Choosing N-representability conditions beyond P, Q and G: the valence electrons of GaB⁺ at 3.60 Å

GaB⁺, with its nuclei 3.60 Å apart along z. We keep 5 electrons in 8 localized ROHF/def2-TZVP orbitals of the doublet, and freeze the other 30. Filled in the mean field: 1 = s(Ga), 2 = s(B). Half filled: 3 = px(B). Empty: 4 = py(Ga), 5 = px(Ga), 6 = pz(Ga), 7 = pz(B), 8 = py(B).

H = Σ h_pq E_pq + ½ Σ (pq|rs)(E_pq E_rs − δ_qr E_ps), where E_pq = a_p†a_q + b_p†b_q, and a and b annihilate up and down electrons. Our bounds are for this finite model, defined by these rounded integrals, with h_pq = h_qp, (pq|rs) = (qp|rs) = (rs|pq) and all others zero. Repulsion integrals under 3 were replaced by their mean field. All energies are in millihartree.
h11 = −1565, h22 = −1797, h33 = −1529, h44 = −1199, h55 = −1203, h66 = −1245, h77 = −1567, h88 = −1549, h12 = −19, h16 = −89, h17 = 14, h26 = 38, h27 = 61, h35 = 27, h48 = −13, h67 = 24
(11|11) = 389, (11|22) = 151, (11|33) = 146, (11|44) = 330, (11|55) = 329, (11|66) = 333, (11|77) = 149, (11|88) = 143, (22|22) = 458, (22|33) = 437, (22|44) = 143, (22|55) = 146, (22|66) = 164, (22|77) = 455, (22|88) = 451, (33|33) = 448, (33|44) = 139, (33|55) = 143, (33|66) = 157, (33|77) = 420, (33|88) = 416, (44|44) = 317, (44|55) = 280, (44|66) = 283, (44|77) = 141, (44|88) = 138, (55|55) = 314, (55|66) = 282, (55|77) = 144, (55|88) = 140, (66|66) = 320, (66|77) = 162, (66|88) = 155, (77|77) = 490, (77|88) = 435, (88|88) = 480
(14|14) = 69, (15|15) = 68, (16|16) = 70, (23|23) = 91, (26|26) = 7, (27|27) = 96, (28|28) = 94, (35|35) = 5, (37|37) = 24, (38|38) = 24, (45|45) = 18, (46|46) = 18, (56|56) = 18, (78|78) = 25
(11|17) = 13, (11|26) = 15, (11|27) = −24, (11|35) = 15, (11|67) = 3, (22|12) = 3, (22|16) = 31, (22|17) = −11, (22|26) = −35, (22|27) = −11, (22|35) = −30, (22|67) = 6, (33|16) = 28, (33|17) = −9, (33|26) = −33, (33|27) = −3, (33|35) = −32, (33|67) = 5, (44|17) = 10, (44|26) = 12, (44|27) = −21, (44|35) = 12, (55|17) = 10, (55|26) = 12, (55|27) = −20, (55|35) = 14, (66|17) = 7, (66|26) = 14, (66|27) = −27, (66|35) = 11, (77|12) = 3, (77|16) = 31, (77|17) = −12, (77|26) = −34, (77|27) = 9, (77|35) = −29, (77|67) = 5, (88|16) = 28, (88|17) = −10, (88|26) = −36, (88|35) = −29, (88|48) = −3, (88|67) = 5
(12|16) = 6, (12|27) = −4, (13|15) = 5, (14|28) = 5, (14|47) = 4, (15|23) = 6, (15|57) = 4, (16|27) = −9, (23|25) = −9, (23|36) = −10, (23|56) = 5, (26|35) = 5, (27|35) = −4, (27|67) = −7, (28|46) = 3, (28|68) = −12, (28|78) = 3, (38|58) = −3

How cheaply can we bound the energy E of the lowest doublet to within 3? The variational 2-RDM (two-electron reduced density matrix) lower bound, or bootstrap, is a semidefinite program. Its unknowns are the one- and two-body moments (expectation values), and it minimizes ⟨H⟩ under conditions that the true state meets. The moments that it finds, the minimizer, need not be those of any state. They can be taken real, and averaged over spin rotations and the changes of orbitals' signs that leave H unchanged. For an open shell, averaging over rotations makes the program smaller but the bound weaker. We start with the sum rules ⟨N⟩ = 5, ⟨E_pq N⟩ = 5⟨E_pq⟩ and ⟨S²⟩ = ¾, and with ⟨O†O⟩ ≥ 0 for every O that removes two electrons (the P condition), adds two (Q) or moves one (G). At each step we try further conditions, going on to larger ones, up to a limit, if none gains much. We shortlist them by their results, and from that list keep the cheapest that meets the target, or else the cheapest that gains at least half as much as the best.

For orbital 1, say, α1 = a1†a1, β1 = b1†b1, α1′ = 1 − α1, n1 = E11, m1 = 2 − n1, q1 = n1 − 1, S1 is its spin, and z1, s1 and d1 project on zero, single and double occupation. A configuration lists the number of electrons in each orbital. The upper bound comes from a truncated configuration-interaction (CI) trial state, here CI with at most one singly occupied orbital, at −5793.43. Its main configurations, with their weights rounded down, are 22000010 82.9%, 22000100 8.7%, 20000012 2.2%, 20200010 2.1%, 02020010 0.88%, 02002010 0.84%. We build several such states with the help of full CI, which is affordable here, and pick one with a small error. Full CI also guides the search, by showing how much is left to gain. Numbers are computed in floating point unless they are called proved. Proved bounds are rounded outwards. Unproved energies and gains can be off by 1 in their last digit, as we round them so that they add up. Working uses the printed numbers, an expectation value given without working uses the unrounded moments, and a 0 may be a small number rounded.

Step 1. P, Q and G give −5814.78, which leaves a gap of 21.35. We show a few of the moments, rounded, in units of 10⁻³. We mostly pick ones that differ a lot from the trial state's, or that a test below depends on.
moment | meaning | trial state | minimizer
q7 | excess electrons in pz(B) | −93 | −291
s7 | pz(B) singly occupied | 901 | 685
z2 | s(B) empty | 52 | 92
m1n5 | holes in s(Ga) times electrons in px(Ga) | 40 | 62
m1n6 | holes in s(Ga) times electrons in pz(Ga) | 40 | 109
S2·S7 | spin correlation of s(B) and pz(B) | 0 | 28
E72² | a pair from s(B) to pz(B) | −24 | −169
Against the trial state, the minimizer changes the terms of H that move no electrons by +18.9. Among the others, it saves most on moving a pair from s(B) to pz(B) (−13.9), then a pair from s(B) to px(B) (−6.3), then a pair from s(B) to py(B) (−4.2).

Erdahl's T1 condition is ⟨O†O + OO†⟩ ≥ 0 for any sum O of products of three annihilators. The three-body terms cancel. T2 is like T1, but for products of a creator followed by two annihilators. The negative eigenvalues of the whole T1 matrix, over spin orbitals, add up to −200 in those units, with most weight on products of the orbitals 278 (19%), 237 (17%), 167 (11%) and 156 (7%). Those of T2 add up to −1452, led by 2†27 (6%), 2†26 (4%), 1†17 (4%) and 1†16 (3%).

To find the numbered tests, we scan thousands of simple inequalities at the minimizer, and pick a few that it breaks, favouring short ones with a large estimated gain.

(1) X = n4 + n5 + n6 − m1, the electrons in s(Ga), py(Ga), px(Ga) and pz(Ga) less 2, takes integer values, so X² ≥ X.
⟨X⟩ = ⟨n4 + n5 + n6 − m1⟩ = 46 + 41 + 197 − 89 = 195
⟨X²⟩ = ⟨m1 + n4 + n5 + n6 + 2 z1 + 2 d4 + 2 d5 + 2 d6 − 2 m1n4 − 2 m1n5 − 2 m1n6 + 2 n4n5 + 2 n4n6 + 2 n5n6⟩ = 89 + 46 + 41 + 197 + 2(43) + 2(15) + 2(14) + 2(21) − 2(61) − 2(62) − 2(109) + 2(5) + 2(4) + 2(6) = 125
⟨½X(X − 1)⟩ = ½(125) − ½(195) = −35, which is impossible. The trial state gives 0.3.

(2) The spin of pz(B) can couple to s(B) only while that holds one electron, and S2·S7 is −¾ in a singlet and ¼ in a triplet. So S2·S7 ≤ ¼ s2.
⟨¼ s2 − S2·S7⟩ = ¼(5) − 28 = −26.75, which is impossible. The trial state gives 0.5.

Braces limit O to some orbitals. Three sets in braces give the orbitals for each of O's three factors. Doublet or quartet limits O to that spin. We can ask that a few orbitals have a positive reduced density matrix, with only the electron numbers and spins that the other orbitals can complete. Its higher moments are new unknowns, shared with any other condition on those orbitals.
A condition's cost is its number of Lagrange multipliers: one for an equation or inequality, and r(r + 1)/2 for each spin block with r rows, which makes 6304 for P, Q and G. Its least eigenvalue is that of its matrix at the current minimizer, in the moments' units, with a row for each distinct product of operators. Its gain is the rise in the bound when we add it and solve again. A density matrix has a row for each allowed state. Higher moments are chosen to make the least eigenvalue as large as possible, even where kept conditions share them.
To search for good orbitals for a type of condition, we estimate the gains of many choices, solve with up to three of the most promising, and list the best. Other candidates may just take the orbitals of a numbered test. In all we solve with 10 conditions, and list 8.
condition | cost | least eigenvalue | gain
(1) alone | 1 | – | 3.23
density matrix of {2,7} | 15 | −14 | 1.78
(2) for every choice of orbitals | 56 | – | 2.56
quartet T2 on {1,2,6,7} | 300 | −14 | 1.44
density matrices of {2,4,7}, {2,5,7} and {2,6,7} | 312 | −3.9 | 2.88
doublet T1 on {6,7}{1,2,7}{3,5,8} | 561 | −20 | 0.64
T2 on {1,2,6}†{6,7}{1,2,7} | 681 | −42 | 2.80
density matrix of {1,4,5,6} | 847 | −0.34 | 4.62
We keep (1) alone, and the gap falls to 18.12.

Step 2.
moment | meaning | trial state | minimizer
q7 | excess electrons in pz(B) | −93 | −232
s7 | pz(B) singly occupied | 901 | 750
z2 | s(B) empty | 52 | 90
S2·S7 | spin correlation of s(B) and pz(B) | 0 | 27
E72² | a pair from s(B) to pz(B) | −24 | −134

The negative eigenvalues of T1 add up to −232, led by 278 (15%), 237 (13%), 116 (5%) and 226 (5%). Those of T2 add up to −2326, led by 2†27 (4%), 1†17 (3%), 2†26 (2%) and 6†67 (2%).

(3) While s(B) holds one electron, the other orbitals have spin 0 or 1, to make ½ in all. Then S2·S = ½(S² + S2² − (S − S2)²) is ¾ or −¼. So S2·S ≤ ¾ s2.
⟨S2·S⟩ = ⟨¾ s2 + S1·S2 + S2·S3 + S2·S4 + S2·S5 + S2·S6 + S2·S7 + S2·S8⟩ = ¾(6) + (−1) + 5 + (−2) + (−2) + (−1) + 27 + 7 = 37.5
⟨¾ s2 − S2·S⟩ = ¾(6) − 37.5 = −33, which is impossible. The trial state gives 0.

(4) W = S2·S6 − S2·S7 vanishes unless s(B) has an unpaired electron. If only orbital 6 has one too, W ≥ −¾, and if only 7 has, W ≥ −¼. If both have, W is 0 in the quartet and ±½√3 in the doublets. So, rounding down, W ≥ −⅞ s2.
⟨⅞ s2 + S2·S6 − S2·S7⟩ = ⅞(6) + (−1) − 27 = −22.75, which is impossible. The trial state gives 1.9.

We solve with 10 conditions, and list 7.
condition | cost | least eigenvalue | gain
(3) alone | 1 | – | 2.03
density matrix of {2,6,7} | 104 | −3.9 | 3.00
doublet T1 on {8}{2,6,7}{1,3,6,7} | 210 | −21 | 0.67
quartet T2 on {1,2,6,7} | 300 | −13 | 2.21
(4) for every choice of orbitals | 336 | – | 1.51
density matrices of {2,4,7}, {2,5,7}, {2,6,7} and {2,7,8} | 416 | −3.9 | 5.40
T2 on {1,2,6,7}†{2}{2,3,6,7,8} | 802 | −40 | 4.03
The last addition has raised the gain of quartet T2 on {1,2,6,7} from 1.44 to 2.21. We keep the density matrix of {2,6,7}, and the gap falls to 15.12.

Step 3.
moment | meaning | trial state | minimizer
q7 | excess electrons in pz(B) | −93 | −337
s7 | pz(B) singly occupied | 901 | 624
z2 | s(B) empty | 52 | 81
m2n3 | holes in s(B) times electrons in px(B) | 98 | 219
E72² | a pair from s(B) to pz(B) | −24 | −142

The negative eigenvalues of T1 add up to −301, led by 238 (17%), 233 (9%), 237 (6%) and 288 (5%). Those of T2 add up to −2311, led by 1†17 (3%), 2†23 (3%), 2†17 (2%) and 2†16 (2%).

(5) This tests the spins and occupations of s(B), px(B) and py(B) with the T2 operators u = b2†a2b3 and v = b8†b3a8, writing (u,v) for ⟨u†v + vu†⟩.
(u,u) = ⟨α2β2′β3 + α2′β2β3′⟩ = ⟨α2′ − α2′β2′ − α2′β3 + β2′β3⟩ = 85 − 81 − 61 + 49 = −8, which is already impossible
(v,v) = ⟨β3α8β8′ + β3′α8′β8⟩ = ⟨β8 + β3α8 − β3β8 − α8β8⟩ = 101 + 18 − 36 − 33 = 50
(u,v) = ⟨a2†b8†b2a8⟩ = −8
For O = 5u + v, (O,O) = 25(−8) + 50 + 10(−8) = −230, which is impossible. The trial state gives 27.1.

(6) This tests the spins and occupations of s(B), px(B) and py(B) with the T1 operators u = a2a3b8 and v = a2b3a8.
(u,u) = ⟨α2α3β8 + α2′α3′β8′⟩ = ⟨α2′ − α2′α3 − α2′β8 + α3β8⟩ = 85 − 49 − 52 + 18 = 2
(v,v) = ⟨α2β3α8 + α2′β3′α8′⟩ = ⟨α2′ − α2′β3 − α2′α8 + β3α8⟩ = 85 − 61 − 44 + 18 = −2, which is already impossible
(u,v) = ⟨−a3†b8†b3a8⟩ = 18
For O = u − v, (O,O) = 2 + (−2) − 2(18) = −36, which is impossible. The trial state gives 4.8.

We solve with 9 conditions, and list 8.
condition | cost | least eigenvalue | gain
T1 on {2}{3}{8} | 4 | −19 | 0.71
doublet T1 on {2}{3,8}{3,8} | 10 | −19 | 1.08
T1 on {2,3,8} | 37 | −19 | 1.08
T2 on {2,8}†{3}{2,8} | 46 | −20 | 0.61
quartet T2 on {1,2,6,7} | 300 | −17 | 1.47
density matrices of {1,2,3}, {2,3,6}, {2,3,7} and {2,3,8} | 416 | −2.3 | 3.18
T2 on {2,3,8} | 423 | −22 | 1.67
T2 on {2,3,6,8}†{2}{1,3,7,8} | 664 | −20 | 2.00
We keep the density matrices of {1,2,3}, {2,3,6}, {2,3,7} and {2,3,8}, and the gap falls to 11.94.

Step 4. The unit is now 10⁻⁴.
moment | meaning | trial state | minimizer
q7 | excess electrons in pz(B) | −931 | −2537
s7 | pz(B) singly occupied | 9009 | 7145
z1 | s(Ga) empty | 291 | 386
q7n8 | excess electrons in pz(B) times electrons in py(B) | −60 | −1383
E72² | a pair from s(B) to pz(B) | −240 | −1065
Against the trial state, the minimizer changes the terms of H that move no electrons by +21.2. Among the others, it saves most on moving a pair from s(B) to pz(B) (−7.9), then an electron from s(B) to pz(Ga) (−4.8), then a pair from s(B) to px(B) (−2.9).

The negative eigenvalues of T1 add up to −1944, led by 167 (12%), 226 (7%), 126 (6%) and 116 (6%). Those of T2 add up to −19119, led by 1†17 (4%), 1†16 (3%), 1†12 (3%) and 2†26 (3%).

(7) X = α3 + α7 + β8 − α2′ takes integer values, so X(X − 1) ≥ 0.
⟨½X(X − 1)⟩ = ⟨α2′ − α2′α3 − α2′α7 − α2′β8 + α3α7 + α3β8 + α7β8⟩ = 746 − 352 − 253 − 398 + 113 + 57 + 42 = −45, which is impossible. The trial state gives 1.4.

(8) This tests the amplitude for moving two electrons from s(Ga) and s(B) to pz(Ga) and pz(B) with the T2 operators u = b1†a1b6, v = b1†b2a7, w = a7†a1a2 and x = β7a1.
(u,u) = ⟨α1β1′β6 + α1′β1β6′⟩ = ⟨α1′ − α1′β1′ − α1′β6 + β1′β6⟩ = 8
(v,v) = ⟨β1′β2α7 + β1β2′α7′⟩ = ⟨β2′ − β1′β2′ + β1′α7 − β2′α7⟩ = 445
(w,w) = ⟨α1α2α7′ + α1′α2′α7⟩ = ⟨1 − α1′ − α2′ − α7 + α1′α2′ + α1′α7 + α2′α7⟩ = 5844
(x,x) = ⟨α1β7 + α1′β7⟩ = ⟨β7⟩ = 3731
(u,v) = ⟨−a1†b6†b2a7⟩ = −114
(u,w) = ⟨a7†b6†b1a2⟩ = 362
(u,x) = ⟨−b6†b1β7⟩ = 309
(v,w) = 0
(v,x) = 0
(w,x) = ⟨−a7†a2β7⟩ = 255
For O = 15u + 3v − w − x, (O,O) = 225(8) + 9(445) + 5844 + 3731 + 90(−114) − 30(362) − 30(309) − 6(0) − 6(0) + 2(255) = −14500, which is impossible. The trial state gives 14406.

We solve with 11 conditions, and list 8.
condition | cost | least eigenvalue | gain
(7) alone | 1 | – | 0.29
T2 on {1,2,7}†{1}{1,2,6,7} | 276 | −96 | 1.03
quartet T2 on {1,2,6,7} | 300 | −139 | 1.27
density matrices of {1,2,6}, {1,2,7}, {1,6,7} and {2,6,8} | 416 | −13 | 2.21
density matrices of all pairs | 420 | −10 | 0.18
doublet T1 on {1,5,7}{2,5,6}{1,2,6,7} | 666 | −122 | 0.21
density matrix of {2,3,7,8} | 847 | −3.0 | 3.04
density matrix of {1,2,6,7} | 847 | −7.0 | 3.69
We keep the density matrices of {1,2,6}, {1,2,7}, {1,6,7} and {2,6,8}, and the gap falls to 9.73.

Step 5.
moment | meaning | trial state | minimizer
q7 | excess electrons in pz(B) | −931 | −2104
s7 | pz(B) singly occupied | 9009 | 7635
S3·S8 | spin correlation of px(B) and py(B) | 0 | 70
S7·S8 | spin correlation of pz(B) and py(B) | 0 | 59
E72² | a pair from s(B) to pz(B) | −240 | −847

The negative eigenvalues of T1 add up to −571, led by 116 (19%), 223 (8%), 225 (8%) and 115 (7%). Those of T2 add up to −12640, led by 1†12 (3%), 2†26 (2%), 1†16 (2%) and 2†12 (2%).

(9) While py(B) holds one electron, the other orbitals have spin 0 or 1, to make ½ in all. Then S8·S = ½(S² + S8² − (S − S8)²) is ¾ or −¼. So S8·S ≤ ¾ s8.
⟨S8·S⟩ = ⟨¾ s8 + S1·S8 + S2·S8 + S3·S8 + S4·S8 + S5·S8 + S6·S8 + S7·S8⟩ = ¾(499) + 12 + 12 + 70 + (−1) + 7 + 10 + 59 ≈ 543
⟨¾ s8 − S8·S⟩ = ¾(499) − 543 ≈ −169, which is impossible. The trial state gives 0.

We solve with 12 conditions, and list 9.
condition | cost | least eigenvalue | gain
(9) alone | 1 | – | 0.14
quartet T2 on {1,2,6,7} | 300 | −58 | 0.58
density matrices of {2,3,5}, {3,5,6}, {3,5,8} and {4,6,8} | 416 | −5.0 | 0.31
density matrices of all pairs | 420 | −6.4 | 0.06
T2 on {1,2,6}†{2,7}{1,6,7} | 681 | −54 | 0.40
density matrix of {1,2,6,7} | 847 | −4.6 | 1.75
T1 on {1,4,5,6,7} | 875 | −55 | 0.27
quartet T2 on {1,2,6}†{1,3,5,6,7}{2,3,5,6,7} | 1035 | −37 | 0.46
density matrices of {1,2,6,7} and {2,3,7,8} | 1694 | −4.6 | 4.21
We keep the density matrices of {1,2,6,7} and {2,3,7,8}, and the gap falls to 5.52.

Step 6.
moment | meaning | trial state | minimizer
d5 | px(Ga) doubly occupied | 101 | 133
q7 | excess electrons in pz(B) | −931 | −1977
s7 | pz(B) singly occupied | 9009 | 7863
S3·S5 | spin correlation of px(B) and px(Ga) | 0 | −62
E72² | a pair from s(B) to pz(B) | −240 | −684

The negative eigenvalues of T1 add up to −172, led by 115 (31%), 225 (26%), 114 (19%) and 223 (6%). Those of T2 add up to −7913, led by 5†25 (5%), 5†35 (3%), 4†25 (3%) and 6†25 (2%).

(10) This tests the amplitude for moving an electron from px(B) to px(Ga) with the T2 operators u = b5†a3a5 and v = b3†a3a5.
(u,u) = ⟨α3α5β5′ + α3′α5′β5⟩ = ⟨β5 + α3α5 − α3β5 − α5β5⟩ = 157 + 7 − 48 − 133 = −17, which is already impossible
(v,v) = ⟨α3β3′α5 + α3′β3α5′⟩ = ⟨β3 − α3β3 + α3α5 − β3α5⟩ = 604 − 245 + 7 − 48 = 318
(u,v) = ⟨b5†b3 − b5†b3α3 − b5†b3α5⟩ = 59 − (−48) − 5 = 102
For O = 4u − v, (O,O) = 16(−17) + 318 − 8(102) = −770, which is impossible. The trial state gives 0.

T2′ extends T2 by letting each of its two squares add its own single annihilators, on any of the same orbitals, to O.
We solve with 16 conditions, and list 12.
condition | cost | least eigenvalue | gain
(10) alone | 1 | – | 0.10
T2 on {3,5}†{3}{5} | 13 | −46 | 0.10
density matrices of {1,3,5}, {2,3,5}, {3,4,5} and {3,5,8} | 416 | −4.3 | 0.33
quartet T2 on {1,2,3,5,7} | 1275 | −77 | 0.28
doublet T1 on {1,4,5}{3,5,6}{1,2,4,5,6,7} | 2278 | −28 | 0.21
T1 on {1,4,5,6,7,8} | 2695 | −22 | 0.27
T2′ on {1,4,5,6} | 2928 | −23 | 0.60
quartet T2 on {1,3,4,5,8}†{1,3,4,5,7,8}{2,3,4,5,7,8} | 5565 | −70 | 0.42
T2′ on {1,3,4,5,8}†{1,2,4,5}{2,3,5,8} | 13773 | −67 | 0.44
doublet T1 | 14196 | −35 | 0.43
all of T1 | 15792 | −35 | 0.43
T2 on {1,3,4,5,8}†{1,2,4,5,6}{1,3,4,5,7,8} | 39900 | −71 | 0.71
We keep T2′ on {1,4,5,6}, and the gap falls to 4.92.

Step 7.
moment | meaning | trial state | minimizer
d5 | px(Ga) doubly occupied | 101 | 123
q7 | excess electrons in pz(B) | −931 | −1886
s7 | pz(B) singly occupied | 9009 | 7964
S3·S5 | spin correlation of px(B) and px(Ga) | 0 | −60
E72² | a pair from s(B) to pz(B) | −240 | −639
Against the trial state, the minimizer changes the terms of H that move no electrons by +8.5. Among the others, it saves most on moving a pair from s(B) to pz(B) (−3.8), then an electron from s(B) to pz(Ga) (−2.3), then two electrons from s(B) to px(B) and px(Ga) (−1.5).

The negative eigenvalues of T1 add up to −124, led by 225 (32%), 114 (19%), 115 (18%) and 223 (9%). Those of T2 add up to −6521, led by 5†25 (5%), 5†35 (4%), 4†25 (3%) and 5†58 (3%).

(11) The spin of px(B) can couple to px(Ga) only while that holds one electron. So S3·S5 ≥ −¾ s5.
⟨¾ s5 + S3·S5⟩ = ¾(32) + (−60) = −36, which is impossible. The trial state gives 0.

condition | cost | least eigenvalue | gain
(11) alone | 1 | – | 0.04
(11) for every choice of orbitals | 56 | – | 0.04
quartet T2 on {1,2,3,5,6,7,8} | 10878 | −73 | 0.41
doublet T1 | 14196 | −31 | 0.17
T2 on {2,3,4,5,6}†{1,2,4,5,6}{1,2,3,6,7,8} | 39900 | −74 | 0.54
We keep quartet T2 on {1,2,3,5,6,7,8}, and the gap falls to 4.51.

Step 8.
moment | meaning | trial state | minimizer
n3 | electrons in px(B) | 490 | 1018
q7 | excess electrons in pz(B) | −931 | −1824
s7 | pz(B) singly occupied | 9009 | 8034
E62 | an electron from s(B) to pz(Ga) | −19 | 156
E72² | a pair from s(B) to pz(B) | −240 | −602

The negative eigenvalues of T2 add up to −3190, led by 4†24 (4%), 5†24 (3%), 4†48 (3%) and 5†14 (3%).

condition | cost | least eigenvalue | gain
density matrices of {3,4,5}, {3,4,8}, {4,5,8} and {4,6,8} | 416 | −2.0 | 0.13
T2 on {2,3,4,5}†{1,2,4,5}{2,3,4,5,6,7,8} | 21682 | −45 | 0.16
quartet T2 | 25200 | −33 | 0.14
T2 on {2,3,4,5,6}†{1,2,4,5,6}{1,2,3,6,7,8} | 39900 | −45 | 0.19
We keep the density matrices of {3,4,5}, {3,4,8}, {4,5,8} and {4,6,8}, and the gap falls to 4.38.

We stop here, at our limit of eight steps.

These eight additions cost 16853, and fall short of the target. Leaving out each addition in turn would lose 0.00, 0.00, 0.04, 0.03, 3.61, 0.55, 0.20 and 0.13. For comparison, P, Q and G would leave 20.12 with all of T1 at a cost of 15792, or 4.11 with all of T2′ at a cost of 164856.

For the member of the multiplet with Sz = S, which S₊ annihilates, instead of the average over rotations, P, Q and G alone would cost 18200 and leave an energy gap of 9.97.

For the conditions that we kept, the Lagrange multipliers write H as a constant plus terms with nonnegative expectation values (a sum-of-squares certificate, too long to print). Rounding them and the trial state, checking in exact arithmetic and rounding the result outwards proves −5797.82 ≤ E ≤ −5793.43.
Evaluating the certificate in the trial state shows where the remaining gap is, rounded so as to add up: 0.31 in P, 0.32 in Q, 2.15 in G, 0.04 in the density matrix of {2,6,7}, 0.02 in the density matrices of {1,2,3}, {2,3,6}, {2,3,7} and {2,3,8}, 0.17 in the density matrices of {1,2,6}, {1,2,7}, {1,6,7} and {2,6,8}, 1.04 in the density matrices of {1,2,6,7} and {2,3,7,8}, 0.13 in T2′ on {1,4,5,6}, 0.17 in quartet T2 on {1,2,3,5,6,7,8} and 0.03 in the density matrices of {3,4,5}, {3,4,8}, {4,5,8} and {4,6,8}. The other condition has under 0.01. Full CI gives −5794.65, so 1.22 of the gap is the trial state's own error.